Pairing of 11 active spin-½ fermions in an evenly spaced ladder of 6-fold levels: quasi-spin bounds

The model keeps five levels at ε = 0, 1, 2, 3, 4 (in model units), with room for 3, 3, 3, 3, 3 time-reversed pairs. Of the 11 spin-½ fermions, one in level 5 stays unpaired (seniority 1), and its fixed energy 4 is left out. With p_j pairs in level j, and S₊ = Σ S_j₊ creating a pair in any state,
H = 2 p₂ + 4 p₃ + 6 p₄ + 8 p₅ − G S₊S₋, G = 0.3.
Bound the lowest energy E in this sector.

Bounds are rounded outwards (lower ones down, upper ones up), and the terms that go into them to the safe side. Gaps come from the printed numbers, unless stated otherwise.

Blocking leaves Ω = 3, 3, 3, 3, 2 places for 5 pairs. The levels are quasi-spins 3/2, 3/2, 3/2, 3/2, 1, with S_j₊S_j₋ = p_j(Ω_j − p_j + 1). The Fermi sea p = (3, 2, 0, 0, 0) gives E ≤ 4 − 0.3·(3·1 + 2·2) = 1.9. The total quasi-spin is ≤ 7, so its Casimir gives S₊S₋ ≤ 5·10 = 50 and E ≥ 4 − 0.3·50 = −11. The state φ that attains 50 fills each level to 5/14, and has energy (5/14)·52 − 15 ≤ 3.58.

Pair vibrations (RPA). Close the lowest two levels, with six pairs and energy 6. Let b = S_j₋/√Ω_j above and S_j₊/√Ω_j below. Then b†b is at most the number of excitations and [b, b†] ≤ 1, so Bogoliubov's sum of squares for true bosons, if stable, still bounds H from below. Give the bosons the coupling 0.11, and bound the other 0.19 of G by the Casimir. The modes solve
3/z + 3/(z − 2) + 3/(4 − z) + 3/(6 − z) + 2/(8 − z) = 1/0.11.
At z = 2.679 the left side is at most 1.1199 + 4.4183 + 2.2711 + 0.9034 + 0.3759 < 1/0.11, so this chemical potential is stable, and the roots below that are ≤ 0.324 and 2.679. Their shifts from the closed levels give the zero-point energy, and the missing pair counts at the chemical potential, so E ≥ 6 − 2.679 − (0.324 − 0) − (2.679 − 2) − 0.19·50 ≥ −7.19.

Cauchy–Schwarz. With weights w = 0.269, 0.243, 0.233, 0.172, 0.083 of sum 1, S₊S₋ ≤ Σ S_j₊S_j₋/w_j, so H ≥ Σ f_j(p_j) with convex f_j:
f₁ = −(0.3/0.269) p(4 − p), increments −3.35, −1.12, 1.12
f₂ = 2 p − (0.3/0.243) p(4 − p), increments −1.70, 0.77, 3.23
f₃ = 4 p − (0.3/0.233) p(4 − p), increments 0.14, 2.71, 5.29
f₄ = 6 p − (0.3/0.172) p(4 − p), increments 0.77, 4.26, 7.74
f₅ = 8 p − (0.3/0.083) p(3 − p), increments 0.77, 8.00
The 5 smallest increments end at 0.77 (next: 0.77) and give p = (2, 2, 1, 0, 0), so E ≥ −4.461 − 0.939 + 0.137 + 0 + 0 ≥ −5.27.

Two-level pieces. Write H as a sum of four pieces, each with one step of the spectrum and a share of G, so that E is at least the sum of their minima. With q pairs above level k, a piece is tridiagonal in q, for two quasi-spins that Perron–Frobenius makes maximal.
k | piece | quasi-spins | q | lowest ≥
1 | 2 q − 0.096 S₊S₋ | 3/2, 11/2 | 2 to 5 | 1.257
2 | 2 q − 0.126 S₊S₋ | 3, 4 | 0 to 5 | −2.555
3 | 2 q − 0.075 S₊S₋ | 9/2, 5/2 | 0 to 5 | −2.263
4 | 2 q − 0.003 S₊S₋ | 6, 1 | 0 to 2 | −0.121
Piece 1 has diagonal (1.792, 3.024, 4.64, 6.64) and off-diagonal −0.096·(9, √128, √105). Shifted by −1.257, its pivots are 0.535, 0.372, 0.209, 0.76 > 0.
Piece 2 has diagonal (−1.26, −0.52, 0.724, 2.472, 4.724, 7.48) and off-diagonal −0.126·(√80, √168, √216, √200, √120). Shifted by 2.555, its pivots are 1.30, 1.05, 0.749, 0.449, 0.207, 0.84 > 0.
Piece 4 has diagonal (−0.12, 1.886, 3.904) and off-diagonal −0.003·(√80, √72). Shifted by 0.121, its pivots are 0.00100, 1.29, 4.0 > 0.
Summing all four, E ≥ −3.69.

Barta. No off-diagonal element of H is positive, so E is at least the least local energy Hψ/ψ of any ψ > 0. With the amplitude Π x_j^p_j on each placement of the 5 pairs, Hψ/ψ = Σ 2ε_j p_j − G[5 + (Σ p_j/x_j)(Σ (Ω_j − p_j) x_j)]. For x = 1, 0.63, 0.37, 0.28, 0.22, the five lowest of the 91 fillings p and the highest are
(0, 0, 3, 2, 0): 24 − 0.3·(5 + 15.251·5.61) ≥ −3.17
(0, 0, 0, 3, 2): 34 − 0.3·(5 + 19.8052·6) ≥ −3.15
(0, 0, 3, 1, 1): 26 − 0.3·(5 + 16.225·5.67) ≥ −3.10
(3, 2, 0, 0, 0): 4 − 0.3·(5 + 6.175·3.02) ≥ −3.10
(0, 0, 1, 2, 2): 32 − 0.3·(5 + 18.937·5.91) ≥ −3.08
(3, 0, 0, 0, 2): 16 − 0.3·(5 + 12.091·3.84) ≥ 0.57
So E ≥ −3.17.

The projected BCS state (S₁₊ + 0.58 S₂₊ + 0.32 S₃₊ + 0.21 S₄₊ + 0.16 S₅₊)⁵|blocked⟩/5! has a squared norm of about 2.09, the t⁵ coefficient of (1 + t)³ (1 + 0.3364 t)³ (1 + 0.1024 t)³ (1 + 0.0441 t)³ (1 + 0.0256 t)². It has ⟨p⟩ ≈ 2.35, 1.55, 0.664, 0.313, 0.125 and, from unrounded values, Σ 2ε_j⟨p_j⟩ ≤ 8.6415 and ⟨S₊S₋⟩ ≥ 35.0352, so E ≤ 8.6415 − 0.3·35.0352 ≤ −1.869. Barta's least and greatest local energies Hψ/ψ for a converged ψ > 0 (91 components, 10 ms) give −1.890 ≤ E ≤ −1.889, with ⟨p⟩ ≈ 2.35, 1.55, 0.665, 0.315, 0.118. That upper bound is a gain of 3.789 on the sea, of which this projected state misses 0.53%.

The column G = 0.3 gives the gap from each lower bound above to −1.889, as a share of that gain. The other two use their own gains, and retuned, unrounded bounds.
method | G = 0.075 | G = 0.3 | G = 1.2 | time
Casimir | 2236% | 240% | 34% | <1 ms
bosons | 160% | 140% | 24% | 90 ms
Cauchy–Schwarz | 445% | 89% | 53% | 40 ms
two-level pieces | 318% | 48% | 2.3% | 50 ms
Barta | 212% | 34% | 1.4% | 30 ms